Quantum bond vibrations in a C₁₅H₉⁻ skeleton with two five-membered rings, one six-membered ring and one seven-membered ring

In a Su–Schrieffer–Heeger model without Coulomb terms, 16 π electrons in all, each of spin ½, move on 15 carbon atoms, bonded along 1–2–3–4–5–6–7–8–9–2, 1–11–10–8, 4–15–14–13–12–6, 5–9. The one-electron matrix h has −t on each of the 18 bonds, and each t is the coordinate of its own untruncated oscillator, with the potential (t − 1)²/κ and the quantum ω. In units of an unstrained bond's hopping, κ = 0.5 and ω = 0.2. Enclose the ground energy E, counted from the free oscillators' zero-point energy.

Bounds are rounded outwards (lower ones down, upper ones up), and both terms of a bond's energy are rounded so as to lower it. The tables' gaps come from the printed numbers.

At t = 1, det(x + h) = (x⁶ + x⁵ − 5x⁴ − 4x³ + 6x² + 3x − 1)(x⁹ − x⁸ − 12x⁷ + 11x⁶ + 45x⁵ − 39x⁴ − 55x³ + 43x² + 15x − 10). The occupied Hückel levels are −2.578, −1.903, −1.771, −1.457, −1.136, −0.842, −0.468, −0.241, which before rounding give −20.795. A Lewis structure that doubles 2–3, 4–15, 5–9, 6–12, 7–8, 10–11, 13–14, at t = 1.5, gives E ≤ −7·2.5 = −17.5.

At any geometry the electrons' energy is at least −tr|X| + μ, with X = h − μ, and tr|X| ≤ tr(A + XA⁻¹X)/2 for every matrix A > 0. That is quadratic in the t's, so H lies above a set of softened harmonic oscillators. For μ = 0 and a diagonal A, each atom adds −A/2. A bond gains −ct², with c the mean of 1/A on its two atoms, and its ground energy is −c/(1 − κc) + (ω/2)(√(1 − κc) − 1).
A = 2.1, as in McClelland's bound, gives E ≥ −15·1.05 − 18(0.625 + 0.0128) = −27.2304. Better, take A = 1.9 on the nine atoms with two bonds and 2.3 on the six atoms with three bonds:
five bonds of type 2–2: c = 10/19, 1 − κc = 14/19, energy −0.7143 − 0.0142
eight bonds of type 2–3: c = 210/437, 1 − κc = 332/437, energy −0.6326 − 0.0129
five bonds of type 3–3: c = 10/23, 1 − κc = 18/23, energy −0.5556 − 0.0116
So E ≥ −(9·1.9 + 6·2.3)/2 − 5·0.7285 − 8·0.6455 − 5·0.5672 = −27.0925.

From above, relaxing the bonds to t = 1 + κp, with p the bond order, moves the levels to −3.28, −2.47, −2.29, −1.92, −1.47, −1.04, −0.63, −0.38, at an elastic cost of 3.103. From the unrounded levels, that determinant gives E ≤ −23.882, and mixing in states with one phonon and one electron–hole pair gives E ≤ −23.971 (20 ms). The unrounded levels' HOMO–LUMO gap goes from 0.826 to 1.222. The tables give upper minus lower bound relative to the upper bound's gain over Hückel, here 3.176. The choice A = |X|, with μ at the Fermi level, makes the inequality exact at one geometry. At the relaxed one its diagonal is 1.68, 2.05, 1.62, 2.02, 1.95, 2.02, 1.62, 2.05, 1.99, 1.68, 1.79, 1.65, 1.72, 1.72, 1.65. The first two rows are worked above, and each later bound is a separate certificate with a full matrix A.
A | E ≥ | gap
a number | −27.2304 | 103%
by number of bonds | −27.0925 | 98%
|X| with every t ≈ 1.29 | −24.316 | 11%
|X| at the relaxed geometry | −24.256 | 9.0%
optimized (40 ms) | −24.247 | 8.7%

At the relaxed geometry the comparison potential touches the true one and is convex, so for classical nuclei that geometry is the global minimum (to 10⁻⁶ in energy). The optimized A leaves frequencies of 0.69 to 0.89 times ω. Against the determinant it loses 0.365, 2.2% of that in the potential's minimum and 97.8% in zero-point energy, while the phonon admixture gains 0.089. Uncertified:
bonds | Hückel p | relaxed t | mean t in the lower bound
1–2, 8–10 | 0.59 | 1.30 | 1.29
1–11, 10–11 | 0.67 | 1.33 | 1.33
2–3, 7–8 | 0.55 | 1.27 | 1.27
2–9, 8–9 | 0.48 | 1.23 | 1.23
3–4, 6–7 | 0.64 | 1.33 | 1.32
4–5, 5–6 | 0.46 | 1.23 | 1.23
4–15, 6–12 | 0.50 | 1.23 | 1.23
5–9 | 0.60 | 1.30 | 1.30
12–13, 14–15 | 0.74 | 1.39 | 1.38
13–14 | 0.55 | 1.25 | 1.26

one change | range of relaxed t | E ≥, relaxed A | E ≥, optimized A | E ≤ | gap
ω = 0.03 | as above | −23.939 | −23.938 | −23.896 | 1.4%
ω = 0.3 | as above | −24.443 | −24.424 | −24.010 | 13%
ω = 0.5 | as above | −24.816 | −24.767 | −24.078 | 21%
ω = 1 | as above | −25.749 | −25.579 | −24.214 | 40%
κ = 0.1 | 1.05 to 1.08 | −21.496 | −21.495 | −21.432 | 9.9%
κ = 0.2 | 1.09 to 1.15 | −22.191 | −22.189 | −22.068 | 9.5%
κ = 0.3 | 1.14 to 1.23 | −22.883 | −22.879 | −22.703 | 9.2%
κ = 1.2 | 1.47 to 2.02 | −29.007 | −28.979 | −28.421 | 7.3%
κ = 1.5 | 1.54 to 2.31 | −31.041 | −30.999 | −30.341 | 6.9%